Testing the textbook uncertainty estimate for a three-term power-law potential in three dimensions

(a) A particle in three dimensions has H = −∇² + V with V = r²/4 + 9r − 16/r (ħ²/2m = 1). E₀ is its lowest energy with angular momentum ℓ = 3. The kinetic energy here is at least (81/4)/⟨r²⟩. Let C be the minimum over s > 0 of F = 81/(4s²) + V(s). Prove or refute the claim E₀ ≥ C.
(b) As in (a), with V = 2r² + 9r − 16/r.
(c) As in (a), with V = 4r² + 9r − 16/r.

Bounds, including those on C, are rounded outwards (lower ones down, upper ones up). Gaps and percentages come from the rounded numbers as printed.

(a) Writing ψ = r³Yf(r), with Y a spherical harmonic, makes f a radial function in 9 dimensions, with ∇²f = f″ + 8f′/r and weight r⁸.

Jensen's inequality would settle it if V were convex in r², but 9r and −16/r are concave in it. Here F = s²/4 + 9s − 16/s + 81/(4s²), and
  s²(F − 47/4) = s⁴/4 + 9s³ − 47s²/4 − 16s + 81/4 = (s − 5/4)²(s²/4 + 77s/8 + 36839/5184) + (6241/1296)(s − 871/632)² ≥ 0
while F(4/3) = 4/9 + 12 − 12 + 729/64 = 6817/576 < 11.836. So C is at most that, and at least 47/4 = 11.75.

Take f = φ = r^(3/2) e^(−5r), so that f′/φ = 3/(2r) − 5. Averaging over the normalized φ², ⟨rⁿ⁺¹⟩/⟨rⁿ⟩ = (n + 12)/10, so ⟨1/r²⟩ = 10/11, ⟨1/r⟩ = 10/11, ⟨r⟩ = 6/5 and ⟨r²⟩ = 39/25. Then
  kinetic = ⟨25 − 15/r + 9/(4r²)⟩ = 25 − 150/11 + 45/22 = 295/22
  potential = ⟨r²/4 + 9r − 16/r⟩ = 39/100 + 54/5 − 160/11 = −3691/1100
and E₀ ≤ 295/22 − 3691/1100 = 11059/1100 < 10.054. That is less than C, so the claim is false.

A valid lower bound. For real W(r), integrating ‖f′ + Wf‖² by parts gives H = A†A + U, with A = d/dr + W and U = V + div W − W², where div W = W′ + 8W/r (it is enough to treat f that vanish near r = 0). As A†A ≥ 0, E₀ ≥ inf U, and a number lies under U if the difference can be written with no negative term. With W = br + a, U = (1/4 − b²)r² + (9 − 2ab)r + 9b − a² + (8a − 16)/r, and inf U is largest near a = 2.97 and b = 0.501. For W = r/2 + 3,
  div W = 9/2 + 24/r and W² = r²/4 + 3r + 9
  U = 6r − 9/2 + 8/r
  r(U − 28/3) = 6r² − 83r/6 + 8 = 6(r − 83/72)² + 23/864 ≥ 0
so E₀ ≥ 28/3 > 9.333.

So 9.333 ≤ E₀ ≤ 10.054, a gap of 5.5% of the kinetic energy (13.1). Numerically (uncertified) E₀ ≈ 10.0240. On the same scale the lower bound misses it by 5.3%, and the upper by 0.23%. C ≈ 11.7891 lies above the numerical E₀ by 13% of that scale.

(b) Jensen's inequality would settle it if V were convex in r², but 9r and −16/r are concave in it. Here F = 2s² + 9s − 16/s + 81/(4s²), and
  s²(F − 43/3) = 2s⁴ + 9s³ − 43s²/3 − 16s + 81/4 = (s − 7/6)²(2s² + 41s/3 + 89/6) + s/108 + 13/216 ≥ 0
while F(5/4) = 25/8 + 45/4 − 64/5 + 324/25 = 2907/200 = 14.535. So C is at most that, and at least 43/3 > 14.333.

Take f = φ = r² e^(−6r), so that f′/φ = 2/r − 6. Averaging over the normalized φ², ⟨rⁿ⁺¹⟩/⟨rⁿ⟩ = (n + 13)/12, so ⟨1/r²⟩ = 12/11, ⟨1/r⟩ = 1, ⟨r⟩ = 13/12 and ⟨r²⟩ = 91/72. Then
  kinetic = ⟨36 − 24/r + 4/r²⟩ = 36 − 24 + 48/11 = 180/11
  potential = ⟨2r² + 9r − 16/r⟩ = 91/36 + 39/4 − 16 = −67/18
and E₀ ≤ 180/11 − 67/18 = 2503/198 < 12.642. That is less than C, so the claim is false.

A valid lower bound. With W = br + a, U = (2 − b²)r² + (9 − 2ab)r + 9b − a² + (8a − 16)/r, and inf U is largest near a = 2.33 and b = 1.41. For W = 11r/8 + 19/8,
  div W = 99/8 + 19/r and W² = 121r²/64 + 209r/32 + 361/64
  U = 7r²/64 + 79r/32 + 431/64 + 3/r
  r(U − 123/10) = 7r³/64 + 79r²/32 − 1781r/320 + 3 = (r − 1)²(7r/64 + 71/80) + (9/5)(r − 13/12)² ≥ 0
so E₀ ≥ 123/10 = 12.3.

So 12.300 ≤ E₀ ≤ 12.642, a gap of 2.2% of the kinetic energy (15.5). Numerically (uncertified) E₀ ≈ 12.5629. On the same scale the lower bound misses it by 1.7%, and the upper by 0.51%. C ≈ 14.3854 lies above the numerical E₀ by 12% of that scale.

(c) Jensen's inequality would settle it if V were convex in r², but 9r and −16/r are concave in it. Here F = 4s² + 9s − 16/s + 81/(4s²), and
  s²(F − 101/6) = 4s⁴ + 9s³ − 101s²/6 − 16s + 81/4 = (s − 9/8)²(4s² + 18s + 3023/684) + (38809/2736)(s − 801/788)² ≥ 0
while F(9/8) = 81/16 + 81/8 − 128/9 + 16 = 2443/144 < 16.966. So C is at most that, and at least 101/6 > 16.833.

The state f = e^(−a²r²/2) has ⟨rⁿ⁺²⟩/⟨rⁿ⟩ = (n + 9)/(2a²) and ⟨r⟩ = 128/(35√π·a), and kinetic energy 9a²/2. So ⟨H⟩ = 9a²/2 + 18/a² + 1152/(35√π·a) − 512a/(35√π), which has a minimum near a = 1.97, and a = 2 gives E₀ ≤ 18 + 9/2 + 576/(35√π) − 1024/(35√π) = 45/2 − 64/(5√π) < 15.279. That is less than C, so the claim is false.

A valid lower bound. With W = br + a, U = (4 − b²)r² + (9 − 2ab)r + 9b − a² + (8a − 16)/r, and inf U is largest near a = 2.08 and b = 2.00. For W = 2r + 25/12,
  div W = 18 + 50/(3r) and W² = 4r² + 25r/3 + 625/144
  U = 2r/3 + 1967/144 + 2/(3r)
  r(U − 2159/144) = 2r²/3 − 4r/3 + 2/3 = (2/3)(r − 1)² ≥ 0
so E₀ ≥ 2159/144 > 14.993.

So 14.993 ≤ E₀ ≤ 15.279, a gap of 1.6% of the kinetic energy (17.7). Numerically (uncertified) E₀ ≈ 15.0481. On the same scale the lower bound misses it by 0.31%, and the upper by 1.3%. C ≈ 16.9275 lies above the numerical E₀ by 11% of that scale.